Six quantum particles joined as a network of 8 bonds: bounds from springs

Six distinguishable particles of mass 1, except that number 2 has mass 10, move in the three-dimensional continuum at zero total momentum. They are bonded along 12, 15, 23, 24, 25, 26, 34, 45, and H = Σpᵢ²/2mᵢ + Σ_bonds v(r), with ħ = 1. Bound the ground-state energy E for v = −1/r and v = r⁶.

Bounds are rounded outwards (lower ones down, upper ones up), and the constants in their formulas in the safe direction. Percentages come from the printed numbers.

If the kinetic energy is at least Σap², with each p conjugate to its bond, then E is at least the sum of the lowest levels e(a) of ap² + v. The naive split divides each particle's 1/2m equally among its bonds. Any springs kr²/2 on the bonds give a split that wastes nothing: if their ground state has ⟨r²⟩ = (3/2)D on a bond, then a = kD²/2 and p = Σₗ⟨rₗ·r⟩pₗ/⟨r²⟩ (optimized Hall–Post). In the tables D, a and e are rounded down in turn, and sums count each bond of a row. For k = 1 the normal modes' z = ω² solve (z − 1)(2z − 3)(z − 3)(z² − 6z + 7) = 0, and are 1, 1.50, 1.59, 3, 4.41, so Σω = ΣD ≈ 7.32.
bonds | naive a | D | a
12, 23 | 1/4 + 1/100 = 13/50 | 0.81304 | 0.33051
15, 34 | 1/4 + 1/6 = 5/12 | 1.09990 | 0.60489
24, 25 | 1/100 + 1/6 = 53/300 | 0.70056 | 0.24539
26 | 1/100 + 1/2 = 51/100 | 1.04494 | 0.54594
45 | 1/6 + 1/6 = 1/3 | 1.04510 | 0.54611

For v = −1/r, scaling gives e(a) = −0.25/a. The best springs obey k ∝ 1/D^(3/2), solved by iteration (0.05 s) and rounded.
bond | naive e | e at k = 1 | tuned k | D | a | e
12 (×2) | −0.9616 | −0.7565 | 0.7 | 1.0396 | 0.3782 | −0.6611
15 (×2) | −0.6000 | −0.4133 | 0.4 | 1.5049 | 0.4529 | −0.5520
24 (×2) | −1.4151 | −1.0188 | 1 | 0.8186 | 0.3350 | −0.7463
26 | −0.4902 | −0.4580 | 0.23 | 2.1735 | 0.5432 | −0.4603
45 | −0.7500 | −0.4578 | 0.48 | 1.3290 | 0.4238 | −0.5900
Summing over bonds gives E ≥ −7.1936 (naive), −5.2930 (k = 1) and −4.9691 (tuned k). Parabolas α + 0.293 kr²/2 that touch v lie above it, so envelope theory gives Σα + (3/2)Σω ≤ −6.6203 + 8.1519 × √0.293, and E ≤ −2.2077. A Gaussian with variances sD has ⟨H⟩ ≤ 2.0380/s − 5.8628/√s, so E ≤ −4.2164 at s = 0.483. Write it as exp(−ρ²/4s). Any function of this hyperradius ρ sees at most −0.54347∇² − 21.548/ρ in 15 dimensions, the operator that reproduces those terms, so E ≤ −4.3589. A sum of 50 Gaussians reaches −4.7025 (10 s).
Thus −4.9691 ≤ E ≤ −4.7025. Relative to the best upper bound, the three splits fall short by 53%, 13% and 5.7%, and the envelope misses by 53%. Tuning the springs closes 55% of the gap left at k = 1.

For v = r⁶, scaling gives e(a) ≥ 4.33859 a^(3/4). The best springs obey k ∝ D², solved by iteration (0.04 s) and rounded.
bond | naive e | e at k = 1 | tuned k | D | a | e
12 (×2) | 1.579 | 1.8911 | 0.65 | 0.95237 | 0.29477 | 1.7356
15 (×2) | 2.250 | 2.9758 | 1 | 1.18247 | 0.69911 | 3.3170
24 (×2) | 1.182 | 1.5126 | 0.51 | 0.84561 | 0.18233 | 1.2105
26 | 2.618 | 2.7555 | 0.88 | 1.11469 | 0.54671 | 2.7584
45 | 1.903 | 2.7561 | 0.95 | 1.15508 | 0.63374 | 3.0816
Summing over bonds gives E ≥ 14.543 (naive), 18.2706 (k = 1) and 18.3662 (tuned k). Parabolas α + 4.35 kr²/2 that touch v lie below it, so envelope theory gives Σα + (3/2)Σω ≥ −6.826 + 9.815 × √4.35, and E ≥ 13.644. A Gaussian with variances sD has ⟨H⟩ ≤ 2.4540/s + 962.85 s³, so E ≤ 19.166 at s = 0.171. Functions of its hyperradius see at most −0.65440∇² + 0.19874 ρ⁶ in 15 dimensions, so E ≤ 18.896. A sum of 50 Gaussians reaches 18.574 (2.2 s).
Thus 18.3662 ≤ E ≤ 18.574. Relative to the best upper bound, the three splits fall short by 22%, 1.6% and 1.1%, and the envelope misses by 27%. Tuning the springs closes 32% of the gap left at k = 1.